A strict-correlation bound on the ground state of three electrons hopping on 7 sites of a simple cubic lattice

A finite lattice model has three spin-polarized electrons, at most one per site. The sites are A (1,0,0), B (1,1,0), C (1,2,0), D (1,1,1), E (0,1,2), F (1,1,2), G (1,2,2). The Coulomb pair energy 120/r is rounded to w = 120, 85, 60, 54, 49, 42 at squared distances r² = 1, 2, 4, 5, 6, 8. A trap 24r² around D gives the rounded site energies v = A 48, B 24, C 48, D 0, E 48, F 24, G 48. With n_i counting the particles on site i, the Hamiltonian is Ĥ = T + Σ v_i n_i + W, where W is the total repulsion and T hops with amplitude −t = −50 along the bonds AB, BC, BD, DF, EF, FG. E₀ is its lowest eigenvalue.

Bounds are rounded outwards (lower ones down, upper ones up). Gaps come from the printed numbers.

The pair energies are
    B   C   D  E   F   G
A 120  60  85 49  54  42
B     120 120 54  60  54
C          85 49  54  60
D             85 120  85
E                120  85
F                    120

Upper bounds. Without hopping, the best configuration (list of occupied sites) is ACF, with repulsion 60 + 54 + 54 = 168 and site energy 120, so E₀ ≤ 288. A trial vector from diagonalizing 35 states gives E₀ ≤ 149.83, with ⟨n⟩ = A 0.80, B 0.39, C 0.71, D 0.18, E 0.19, F 0.55, G 0.19 (rounding makes them total 3.01). Gaps are relative to the 138.17 that hopping gains.

Lower bounds. For any potential u, Ĥ = (T + Σ (v_i + u_i) n_i) + (W − Σ u_i n_i). The first part describes free fermions, and is at least the sum of its lowest filled levels, which are rounded down here. The second is classical, and is at least its minimum over the 35 configurations.
1. Take u = 0. The filled levels sum to −78.84 − 35.73 + 24.00 = −90.57. The classical minimum is 158, at ACE. So E₀ ≥ 67.43 (gap 60%).
2. Take u = −v, which leaves bare hopping. The filled levels sum to −100.00 − 70.72 + 0.00 = −170.72. The classical minimum is 168 + 120 = 288, at ACF. So E₀ ≥ 117.28 (gap 24%).
3. Take the mean field of the trial occupations, Σ_{j≠i} w_ij ⟨n_j⟩, rounded and shifted: u = (0, 104, 9, 121, 41, 20, 43). The filled levels sum to −22.48 + 6.67 + 52.68 = 36.87. The classical minimum is 259 − 268 = −9, at BDG. So E₀ ≥ 27.87 (gap 88%).
4. Maximize over u, which is Kohn–Sham theory with the strictly correlated functional, and round: u = (0, 47, 2, 67, 1, 22, 1). The filled levels sum to −43.77 − 15.98 + 48.97 = −10.78. The classical minimum is 168 − 24 = 144, at ACF (tied with ADG, BDE, BDG and BEG). So E₀ ≥ 133.22 (gap 12%).

Before u is rounded, mixtures of the free ground states and of the classical minima share one density, A 0.56, B 0.44, C 0.52, D 0.21, E 0.38, F 0.52, G 0.38 (uncertified; rounding makes them total 3.01). The gap of 16.61 has two sources: the trial vector lies 1.32 above step 4's sum of levels and 15.29 above its classical minimum. Eight of the vector's likeliest configurations are
configuration | repulsion W | Σu | W − Σu above its minimum | probability
ACF | 60 + 54 + 54 = 168 | 24 | 0 | 0.282
ABF | 120 + 54 + 60 = 234 | 69 | 21 | 0.118
BCF | 120 + 60 + 54 = 234 | 71 | 19 | 0.095
ACE | 60 + 49 + 49 = 158 | 3 | 11 | 0.090
ACG | 60 + 42 + 60 = 162 | 3 | 15 | 0.084
ACD | 60 + 85 + 85 = 230 | 69 | 17 | 0.051
ABG | 120 + 42 + 54 = 216 | 48 | 24 | 0.044
ABE | 120 + 49 + 54 = 223 | 48 | 31 | 0.040

Changing the hopping, with u optimized anew and each gap relative to that hopping's gain:
t | E₀ ≥, with u = 0 | E₀ ≥, best u | E₀ ≤ | gap
2 | 205.3 | 286.57 | 287.22 | 83%
8 | 196.6 | 272.14 | 278.01 | 59%
20 | 164.6 | 234.13 | 246.44 | 30%
50 | 67.4 | 133.22 | 149.83 | 12%
80 | −33.6 | 31.20 | 49.02 | 7.5%
200 | −441.9 | −378.11 | −358.96 | 3.0%